Casimir bounds for a Heisenberg magnet on an infinite decorated chain of three sites per cell

Site i has spin sᵢ and spin vector Sᵢ (ħ = 1). H is the sum of h over all shifts of the site numbers by multiples of 3. Enclose the ground-state energy per cell, e₀, for
  (a) h = 3S₁·S₂ + 3S₁·S₃ + 3S₁·S₄ + S₂·S₄ + 3S₃·S₅, with all spins 1/2
  (b) h = 3S₁·S₂ + S₁·S₃ + 4S₁·S₄ + S₂·S₄ + 4S₃·S₅, with spin 1/2 on site 1; 1 on sites 2 and 3

Bounds are rounded outwards (lower ones down, upper ones up). Percentages come from the rounded numbers as printed.

(a) Giving each term its own lowest eigenvalue, e₀ ≥ −39/4. Larger blocks can do better, and the addition of angular momenta solves some of them. Translates of a term count as the same term.

If the spins of two groups of sites add up to p ≥ q, the scalar product of their spin vectors is at least −q(p + 1). Allowing stars (a site with some of its neighbours), write h as the sum of the left sides in
  (1/2)S₄·(S₁ + S₅ + S₆ + S₇) ≥ −(1/2)·(1/2)·3 = −3/4
  S₄·(S₁ + S₂ + S₅ + S₆ + S₇) ≥ −(1/2)·(7/2) = −7/4
  (3/2)S₅·(S₃ + S₄) ≥ −(3/2)·(1/2)·2 = −3/2
  (3/2)S₃·(S₁ + S₅) ≥ −3/2
The shared terms add up: (1/2)·2 + 1·2 = 3 for S₁·S₄; 1/2 + 1 + 3/2 = 3 for S₁·S₂, S₁·S₃; 3/2 + 3/2 = 3 for S₃·S₅. So e₀ ≥ −11/2 = −5.5.

Over all pairs of a group with total spin S, Σ Sᵢ·Sⱼ = [S(S+1) − Σ sᵢ(sᵢ+1)]/2. Allowing fully connected groups, write h as the sum of the left sides in
  S₄·(S₁ + S₅ + S₆ + S₇) ≥ −(1/2)·3 = −3/2
  S₅·(S₃ + S₄) ≥ −(1/2)·2 = −1
  2S₃·(S₁ + S₅) ≥ −2·(1/2)·2 = −2
  S₁·S₂ + S₁·S₄ + S₂·S₄ ≥ (3/4 − 3·(3/4))/2 = −3/4
Here 1·2 + 1 = 3 for S₁·S₄; 1 + 1 + 1 = 3 for S₁·S₂; 1 + 2 = 3 for S₁·S₃, S₃·S₅. So e₀ ≥ −21/4 = −5.25. Allowing bipartite blocks (two groups with every bond between them) gains nothing.

For an upper bound, take the state, repeated every six sites, with
  S₆ + S₇ (spin 1) and S₄ + S₈ (spin 1) coupled to spin 0, with scalar product −2
  the singlet S₃·S₅ = −3/4
In a group of sites at its largest spin p, Sᵢ acts as sᵢ/p times the group's spin, and an inner bond gives sᵢsⱼ. A bond between separate factors of the state gives ⟨Sᵢᶻ⟩⟨Sⱼᶻ⟩. Two cells give e₀ ≤ [3·(−1/2) + 3·(−3/4) + 3·(−1/2) + 3·(−1/2) + 3·(−1/2)]/2 = −33/8 = −4.125.

Hence −5.25 ≤ e₀ ≤ −4.125, a gap of 27% of the trial energy's depth below the spectrum's mean (at 0). A ring of 12 sites gives −4.671 (uncertified).

(b) Term by term, e₀ ≥ −16.

Allowing stars, write h as the sum of the left sides in
  3S₅·S₃ ≥ −3·1·2 = −6
  S₄·(S₁ + S₅ + S₇) ≥ −3/2
  S₄·(S₁ + S₂ + S₅ + S₆ + S₇) ≥ −(1/2)·5 = −5/2
  S₅·(S₃ + S₄) ≥ −1·(5/2) = −5/2
Here 3 + 1 = 4 for S₃·S₅; 1·2 + 1·2 = 4 for S₁·S₄; 1 + 1 + 1 = 3 for S₁·S₂. So e₀ ≥ −25/2 = −12.5. Allowing fully connected groups gains nothing. Allowing bipartite blocks gains nothing.

For an upper bound, take the state, repeated every six sites, with
  S₆ + S₇ (spin 3/2) and S₄ + S₈ (spin 3/2) coupled to spin 0, with scalar product −15/4
  the singlet S₃·S₅ = −2
Two cells give e₀ ≤ [3·(−5/6) + 4·(−2) − 5/6 + 4·(−5/12) + 4·(−5/3)]/2 = −59/6 ≤ −9.8333.

Hence −12.5 ≤ e₀ ≤ −9.8333, a gap of 27% of the trial energy's depth below the spectrum's mean (at 0). A ring of 9 sites gives −10.067.